CO¹³⁺ at a bond length of 0.6: bounding the mean distance from the nucleus of charge 8 from both sides by a moment bootstrap

An electron moves around two fixed nuclei on the z axis: A, of charge 8, at z = −0.3, and B, of charge 6, at z = 0.3. Its distances are a from A and b from B. E is the ground-state energy. In atomic units, without the constant Coulomb energy between A and B,
  H = −∇²/2 + V, with V = −8/a − 6/b.
Take it as known from a trial state that E ≤ −42.2809. The trial state's other means are not bounds, however. The task is to bound the mean distance from the nucleus of charge 8 in the exact state, without a basis set.

The configurations are |a − b| ≤ 0.6 ≤ a + b. Let c = (a² + b² − 0.36)/(2ab), the cosine of the angle between the directions to A and B. The lowest state is unique and has no nodes, so it is a function of a and b. With Δ = ∇²,
  |∇a|² = 1, |∇b|² = 1, ∇a·∇b = c, Δa = 2/a, Δb = 2/b.
The quantity to bound is the mean of O = a. In the trial state, which comes from a large variational calculation, this mean is about 0.198 (computed).

Let ψ be the lowest state, ⟨X⟩ the mean of X with weight |ψ|², and g = ∇ ln ψ. For any function f, ⟨f(H − E)⟩ = 0, which after integrating by parts reads
  ⟨f|g|²/2 + f(V − E) − Δf/4⟩ = 0.
For any vector field Y, integrating by parts gives
  ⟨Y·g + div Y/2⟩ = 0,
where div(h∇v) = ∇h·∇v + hΔv. Here Y and ∇f must stay bounded near the charges, have no jumps, and grow at most like a power, so that no boundary term is left. The bootstrap keeps a few of these identities, forgets that they come from a wave function, and allows any probability distribution of the configuration and of g that satisfies them. The bound is the most extreme mean of any allowed distribution. An identity that this distribution already satisfies can't improve it alone. One that it violates may not either, if other distributions tie with it. To prove a bound, add the identities with multipliers, so that f and Y become sums. Completing the square in g gives
  ⟨f(V − E) − Δf/4 + div Y/2 − |Y|²/(2f)⟩ ≤ 0, provided that f ≥ 0.
As f ≥ 0, this stays true with E raised to −42.2809. Call the function in these brackets U. Then if O + U ≥ C everywhere, ⟨O⟩ ≥ C, and if O − U ≤ C everywhere, ⟨O⟩ ≤ C. “Proved” means that this was verified rigorously for all configurations by Bernstein subdivision. Proved bounds are rounded outwards. Limits are for ε → 0⁺, and a vanishing probability can still add to a mean that is large there. The distributions are rounded, so they meet even the kept identities only to within about 3% of their terms.

Each round scans a list of 26 simple identities (28 for the upper bound) for single additions, taking each f with its matching Y. It also looks for groups, by adding all the identities up to some degree and, if they gain, dropping the least useful in turn. It sets aside additions that gain too little, are numerically doubtful, or would bring more than 6 new identities or 14 in all. Of the rest it keeps the one with the largest estimate of ln(old gap/new gap)/(n + 1), even if another has a better bound. Here n is the number of identities added, and the gap is to the trial state's mean of O. Any other additions shown are picked afterwards, and only if their bounds are worse and don't nearly tie. The tests on the distributions also come afterwards, and play no part in the choice.

First the lower bound. Start with (1), (2) and (3):
  (1) f = 1: ⟨|g|²⟩/2 − 8⟨1/a⟩ − 6⟨1/b⟩ − E = 0.
  (2) Y = ∇a: ⟨∇a·g⟩ + ⟨1/a⟩ = 0.
  (3) Y = ∇b: ⟨∇b·g⟩ + ⟨1/b⟩ = 0.
With f = 0.00015 and Y = 0.003∇a + 0.0009∇b, ⟨O⟩ ≥ 0.04 is proved.

Round 1. Some of the candidate identities:
  (4) f = b: ⟨b|g|²⟩/2 − ⟨1/b⟩/2 − 6 − 8⟨b/a⟩ − E⟨b⟩ = 0.
  (5) Y = b∇a: ⟨b∇a·g⟩ + ⟨b/a⟩ + ⟨c⟩/2 = 0.
  (6) f = a: ⟨a|g|²⟩/2 − ⟨1/a⟩/2 − 8 − 6⟨a/b⟩ − E⟨a⟩ = 0.
  (7) Y = a∇a: ⟨a∇a·g⟩ + 3/2 = 0.
  (8) Y = a∇b: ⟨a∇b·g⟩ + ⟨a/b⟩ + ⟨c⟩/2 = 0.
  (9) f = ab: ⟨ab|g|²⟩/2 − ⟨a/b⟩/2 − ⟨b/a⟩/2 − 6⟨a⟩ − 8⟨b⟩ − ⟨c⟩/2 − E⟨ab⟩ = 0.
  (10) Y = ab∇a: ⟨ab∇a·g⟩ + 3⟨b⟩/2 + ⟨ac⟩/2 = 0.
  (11) Y = ab∇b: ⟨ab∇b·g⟩ + 3⟨a⟩/2 + ⟨bc⟩/2 = 0.
Adding identities to those kept so far would give (computed):
  (6), (7) and (8): ⟨O⟩ ≥ 0.104
  (9), (10) and (11): ⟨O⟩ ≥ 0.066
  (4), (5) and (6): ⟨O⟩ ≥ 0.161
Keep (4), (5) and (6). Leaving one of them out would give, for example (computed):
  (4) and (5) alone: ⟨O⟩ ≥ 0.120
  (4) and (6) alone: ⟨O⟩ ≥ 0.078
With f = 0.0065 − 0.0096a + 0.0641b and Y = (0.6b − 0.002)∇a + 0.0482∇b, ⟨O⟩ ≥ 0.159 is proved.
The allowed distribution with the smallest ⟨O⟩ is about this one (computed), which no wave function has:
  probability 0.491 at a = 0.128, b = 0.728 (on the axis, on the side of A), with g = −8.37∇a − 0.93∇b
  probability 0.45 at a = 0.103, b = 0.497 (between A and B, on the side of A), with g = −7.93∇a − 1.3∇b
  probability 0.049 at a = 0.69, b = 0.09 (on the axis, on the side of B), with g = −9.21∇a − 8.54∇b
  probability 0.01 at a = 0.57, b = 0.03 (between A and B, on the side of B), with g = −5.42∇a − 16.3∇b
  probability 0.013ε at a = 1/ε, b = 1/ε + 0.6 (far away, on the axis, on the side of A), with g = −11∇a

Round 2. Some of the candidate identities, tested on this distribution with E = −42.2809:
  (12) f = b²: ⟨b²|g|²⟩/2 − 3/2 − 8⟨b²/a⟩ − 6⟨b⟩ − E⟨b²⟩ = 0.
    Here the left side tends to +∞.
  (13) Y = b²∇a: ⟨b²∇a·g⟩ + ⟨b²/a⟩ + ⟨bc⟩ = 0.
    Here the left side tends to −∞.
  (14) Y = b²∇b: ⟨b²∇b·g⟩ + 2⟨b⟩ = 0.
    Here the left side tends to −∞.
  (9) as above.
    Here the left side tends to +∞.
  (10) as above.
    Here the left side tends to −∞.
  (11) as above.
    Here the left side tends to −∞.
  (8) as above.
    Here the left side is −1.08 + 0.75 + 0.04 ≈ −0.29.
  (15) Y = b∇b: ⟨b∇b·g⟩ + 3/2 = 0.
    Here the left side is −2.07 + 1.50 ≈ −0.57.
Adding identities to those kept so far would give (computed):
  (12), (13) and (14): ⟨O⟩ ≥ 0.165
  (8): ⟨O⟩ ≥ 0.162
  (15): ⟨O⟩ ≥ 0.163
  (9), (10) and (11): ⟨O⟩ ≥ 0.175
Keep (9), (10) and (11). Leaving one of them out would give, for example (computed):
  (9) and (10) alone: ⟨O⟩ ≥ 0.162
  (9) and (11) alone: ⟨O⟩ ≥ 0.162
With f = 0.00975 − 0.0124a + 0.0377b + 0.004ab and Y = (0.014 + 0.4b + 0.05ab)∇a + (0.0352 − 0.08ab)∇b, ⟨O⟩ ≥ 0.174 is proved.

Round 3. Some of the candidate identities:
  (16) Y = a²∇b: ⟨a²∇b·g⟩ + ⟨a²/b⟩ + ⟨ac⟩ = 0.
Adding identities to those kept so far would give (computed):
  (7), (8), (12) and (16): ⟨O⟩ ≥ 0.1896
  (14): ⟨O⟩ ≥ 0.1759
  (7): ⟨O⟩ ≥ 0.1766
  (8): no gain (meaning under about 1% of what is left to gain)
  (15): ⟨O⟩ ≥ 0.1761
Keep (7), (8), (12) and (16). Leaving one of them out would give, for example (computed):
  (7), (8) and (12) alone: ⟨O⟩ ≥ 0.1816
  (7), (8) and (16) alone: ⟨O⟩ ≥ 0.1854
With f = 0.04387 − 0.0663a + 0.0315b + 0.031ab − 0.011b² and Y = (0.3213 − 0.53a + 0.21b + 0.4ab)∇a + (0.02475 + 0.2a − 0.18a² − 0.2ab)∇b, ⟨O⟩ ≥ 0.1893 is proved.
One more round was tried, but did not end in a better proved bound.

Now the upper bound. Start with (1), (2) and (3).
No bound is found with these alone, so the search first adds (6) and (8).
With f = 0.0004 + 0.0435a and Y = 0.035∇a + (0.27a − 0.003)∇b, ⟨O⟩ ≤ 0.389 is proved.
The allowed distribution with the largest ⟨O⟩ is about this one (computed), which no wave function has:
  probability 0.85 at a = 0.156, b = 0.756 (on the axis, on the side of A), with g = −4.87∇a − 5.44∇b
  probability 0.15 at a = 0.0215, b = 0.5785 (between A and B, on the side of A), with g = −26.2∇a − 2.1∇b
  probability 3.8ε at a = 0.6 + ε, b = ε (at B), with g = −1.3∇a − 6∇b
  probability 0.25ε at a = 1/ε, b = 1/ε + 0.6 (far away, on the axis, on the side of A), with g = −6.21∇b

Round 1. Some of the candidate identities, tested on this distribution with E = −42.2809:
  (12) as above.
    Here the left side tends to +∞.
  (13) as above.
    Here the left side tends to −∞.
  (14) as above.
    Here the left side tends to −∞.
  (15) as above.
    Here the left side is −6.09 + 1.50 ≈ −4.59.
  (7) as above.
    Here the left side is −3.00 + 1.50 ≈ −1.50.
  (5) as above.
    Here the left side is −10.3 + 8.2 + 0.4 ≈ −1.7.
  (17) f = a²: ⟨a²|g|²⟩/2 − 3/2 − 6⟨a²/b⟩ − 8⟨a⟩ − E⟨a²⟩ = 0.
    Here the left side tends to +∞.
  (16) as above.
    Here the left side tends to −∞.
  (18) Y = a²∇a: ⟨a²∇a·g⟩ + 2⟨a⟩ = 0.
    Here the left side tends to −∞.
Adding identities to those kept so far would give (computed):
  (12), (13) and (14): ⟨O⟩ ≤ 0.340
  (15): ⟨O⟩ ≤ 0.380
  (7): ⟨O⟩ ≤ 0.359
  (5): ⟨O⟩ ≤ 0.383
  (16), (17) and (18): ⟨O⟩ ≤ 0.274
Keep (16), (17) and (18). Leaving one of them out would give, for example (computed):
  (16) and (17) alone: ⟨O⟩ ≤ 0.276
  (17) and (18) alone: ⟨O⟩ ≤ 0.372
With f = 0.0085 + 0.003a + 0.094a² and Y = (0.07 + 0.06a²)∇a + (0.007 − 0.05a + 0.8a²)∇b, ⟨O⟩ ≤ 0.278 is proved.
The allowed distribution with the largest ⟨O⟩ is about this one (computed), which no wave function has:
  probability 0.548 at a = 0.31, b = 0.91 (on the axis, on the side of A), with g = −4.1∇a − 3.7∇b
  probability 0.39 at a = 0.18, b = 0.42 (between A and B, on the side of A), with g = −5.95∇a − 1.98∇b
  probability 0.062 at a = 0.555, b = 0.045 (between A and B, on the side of B), with g = −2.26∇a − 5.77∇b
  probability 1.6ε at a = ε, b = 0.6 + ε (at A), with g = −8.24∇a − 0.82∇b
  probability 0.016ε² at a = 1/ε + 0.6, b = 1/ε (far away, on the axis, on the side of B), with g = −0.64∇a − 8.51∇b

Round 2. Some of the candidate identities, tested on this distribution with E = −42.2809:
  (7) as above.
    Here the left side is −1.48 + 1.50 ≈ 0.02.
  (14) as above.
    Here the left side is −3.41 + 1.33 ≈ −2.08.
  (5) as above.
    Here the left side is −4.53 + 3.48 + 0.05 ≈ −1.00.
  (4) as above.
    Here the left side is 16.5 − 1.5 − 6.0 − 27.9 + 28.1 ≈ 9.2.
  (15) as above.
    Here the left side is −3.25 + 1.50 ≈ −1.75.
  (19) f = a²b: ⟨a²b|g|²⟩/2 − ⟨a²/b⟩/2 − 3⟨b⟩/2 − 6⟨a²⟩ − 8⟨ab⟩ − ⟨ac⟩ − E⟨a²b⟩ = 0.
    Here the left side tends to +∞.
  (20) Y = a²b∇a: ⟨a²b∇a·g⟩ + 2⟨ab⟩ + ⟨a²c⟩/2 = 0.
    Here the left side tends to −∞.
  (21) Y = a²b∇b: ⟨a²b∇b·g⟩ + 3⟨a²⟩/2 + ⟨abc⟩ = 0.
    Here the left side tends to −∞.
Adding identities to those kept so far would give (computed):
  (7): ⟨O⟩ ≤ 0.272
  (14): ⟨O⟩ ≤ 0.260
  (5): ⟨O⟩ ≤ 0.257
  (4), (5) and (15): ⟨O⟩ ≤ 0.250
  (19), (20) and (21): ⟨O⟩ ≤ 0.231
Keep (19), (20) and (21). Leaving one of them out would give, for example (computed):
  (19) and (20) alone: ⟨O⟩ ≤ 0.259
  (19) and (21) alone: ⟨O⟩ ≤ 0.257
With f = 0.0219 − 0.0045a + 0.168a² + 0.005a²b and Y = (0.173 − 0.07a² + 1.8a²b)∇a + (0.0058 + 0.08a + 1.36a² − 1.8a²b)∇b, ⟨O⟩ ≤ 0.233 is proved.

Round 3. Some of the candidate identities:
  (22) f = a³: ⟨a³|g|²⟩/2 − 3⟨a⟩ − 6⟨a³/b⟩ − 8⟨a²⟩ − E⟨a³⟩ = 0.
  (23) Y = a³∇a: ⟨a³∇a·g⟩ + 5⟨a²⟩/2 = 0.
  (24) Y = a³∇b: ⟨a³∇b·g⟩ + ⟨a³/b⟩ + 3⟨a²c⟩/2 = 0.
Adding identities to those kept so far would give (computed):
  (15): no gain
  (4), (5) and (15): ⟨O⟩ ≤ 0.225
  (14): no gain
  (22), (23) and (24): ⟨O⟩ ≤ 0.215
  (5): no gain
Keep (22), (23) and (24). Leaving one of them out would give, for example (computed):
  (22) and (23) alone: ⟨O⟩ ≤ 0.224
  (22) and (24) alone: ⟨O⟩ ≤ 0.216
With f = 0.0062 + 0.0105a + 0.1261a² + 0.04a³ − 0.04a²b and Y = (0.057 + 0.8a² − 0.7a³ + 0.5a²b)∇a + (0.0016 + 0.07a + 0.34a² + 1.1a³ − 0.9a²b)∇b, ⟨O⟩ ≤ 0.2152 is proved.

Together, 0.1893 ≤ ⟨O⟩ ≤ 0.2152.